Bounds on the charge gap of the undecapentaenyl radical in the Hubbard model

The molecule is C₁₁H₁₃, with the SMILES [CH2]C=CC=CC=CC=CC=C. Its 11 carbons, numbered in that order, have one π orbital each, and the 10 bonds are 1–2–…–11. The Hamiltonian is H = −t Σ hᵢⱼ + U Σ nᵢ↑nᵢ↓, where hᵢⱼ = Σσ (c†ᵢσ cⱼσ + h.c.) hops along a bond. Here t = 1 and U = 3, so energies are in units of t.

E(N) is the lowest energy of this finite lattice model with N π electrons and any spin. We bound Δ = E(12) + E(10) − 2E(11), the model's ionization energy less its electron affinity.

Bounds are rounded outwards (lower ones down, upper ones up). Differences and percentages come from the printed numbers.

The Hückel levels are ±1.932, ±1.732, ±1.414, ±1, ±0.518 and 0, so 11 free electrons leave an open shell, with one in the orbital at 0. Atom by atom, the frontier orbital is (0.41, 0, −0.41, 0, 0.41, 0, −0.41, 0, 0.41, 0, −0.41) at 0. The graph is bipartite, so particle–hole symmetry gives E(12) = E(10) + 3.

energy | N = 10 | N = 11 | N = 12 | second difference
free electrons | −13.192 | −13.192 | −13.192 | 0.000
least interaction energy | 0 | 0 | 3 | 3
best determinant found (upper bounds) | −6.810 | −6.006 | −3.810 | 1.392
Lanczos vector (upper bounds) | −8.130 | −7.089 | −5.130 | 0.918

The Lanczos vectors have spins 0, 1/2 and 0. To prove Δ > 0, lower bounds on E(10) and E(12) must add up to more than 2×(−7.089) = −14.178. For each N we minimize ⟨H⟩ over moments for which ⟨A†B⟩ is a positive semidefinite matrix and ⟨A†(Σnᵢ − N)⟩ = 0, averaging over the symmetry (1↔11, 2↔10, 3↔9, 4↔8, 5↔7), and verify the dual solution in interval arithmetic. For N = 11 every multiplet has a member with total Sᶻ = ½, so that is fixed too. Rung 0 draws A and B from 1, cᵢσ, nᵢ, nᵢ↑nᵢ↓, cᵢ↑cᵢ↓ and the spins Sᵢ, and each later rung adds a family, all together with adjoints, spin-rotated images and i ↔ j.

rung | added | most moments | seconds | E(10) ≥ | E(11) ≥ | E(12) ≥ | Δ ≥ | Δ ≤
0 | – | 247 | 0.5 | −13.192 | −13.192 | −10.192 | −9.206 | 13.124
1 | nᵢ↓cᵢ↑ on the 11 atoms | 332 | 0.6 | −9.017 | −7.823 | −6.017 | −0.856 | 2.386
2 | Sᶻᵢcⱼ↑ + S⁻ᵢcⱼ↓ on the 10 bonds | 612 | 1.9 | −8.579 | −7.427 | −5.579 | 0.020 | 1.594
3 | Sᶻᵢcₖ↑ + S⁻ᵢcₖ↓ on the 9 pairs i, k two bonds apart | 1008 | 5.2 | −8.431 | −7.315 | −5.431 | 0.316 | 1.370
4 | nᵢcⱼ↑ on the 10 bonds | 1555 | 20 | −8.382 | −7.297 | −5.382 | 0.414 | 1.334
5 | c†ᵢσ cⱼσ′ and cᵢσ cⱼσ′ on the 10 bonds | 1918 | 27 | −8.380 | −7.289 | −5.380 | 0.418 | 1.318
6 | c†ⱼ↓cᵢ↑cᵢ↓ on the 10 bonds | 2595 | 53 | −8.293 | −7.227 | −5.293 | 0.592 | 1.194

Rung 2 is the first to prove Δ > 0. By the last, 11 electrons are favoured over both 10 and 12 for every chemical potential between −7.089 + 8.293 = 1.204 and −5.293 + 7.089 = 1.796. Rung 3 shows that the determinants' 1.392 is too high. The last brackets on the three energies are 0.163, 0.138 and 0.163 wide, which makes that on Δ 0.602 wide, or 66% of the trial states' |Δ|.

Rung 6 gives these bounds when it is told less about the sector.

rung 6 with | E(10) ≥ | E(11) ≥ | E(12) ≥ | Δ ≥ | Δ ≤
no condition on Sᶻ | −8.293 | −7.266 | −5.293 | 0.592 | 1.272
only ⟨Σnᵢ⟩ = N | −8.293 | −7.266 | −5.293 | 0.592 | 1.272

These are some of the last rung's uncertified moments, with the symmetry-averaged trial states' in brackets.

moment | N = 10 | N = 11 | N = 12
⟨n₁⟩ | 0.933 (0.935) | 1.000 (1.000) | 1.067 (1.065)
⟨n₂⟩ | 0.943 (0.952) | 1.000 (1.000) | 1.057 (1.048)
⟨n₃⟩ | 0.888 (0.884) | 1.000 (1.000) | 1.112 (1.116)
⟨n₄⟩ | 0.909 (0.921) | 1.000 (1.000) | 1.091 (1.079)
⟨n₅⟩ | 0.874 (0.853) | 1.000 (1.000) | 1.126 (1.147)
⟨n₆⟩ | 0.907 (0.909) | 1.000 (1.000) | 1.093 (1.091)
Σ⟨nᵢ↑nᵢ↓⟩ | 1.065 (1.142) | 1.331 (1.372) | 2.065 (2.142)

For other values of U rung 6 gives:

U | E(10) | E(11) | E(12) | Δ ≥ | trial Δ | Δ ≤
1 | [−11.132, −11.111] | [−10.726, −10.703] | [−10.132, −10.111] | 0.142 | 0.184 | 0.230
2 | [−9.521, −9.437] | [−8.752, −8.670] | [−7.521, −7.437] | 0.298 | 0.466 | 0.630
4 | [−7.360, −7.130] | [−6.060, −5.897] | [−3.360, −3.130] | 1.074 | 1.534 | 1.860
8 | [−5.255, −4.943] | [−3.510, −3.369] | [2.745, 3.057] | 4.228 | 4.852 | 5.134
16 | [−3.714, −3.511] | [−1.837, −1.756] | [12.286, 12.489] | 12.084 | 12.490 | 12.652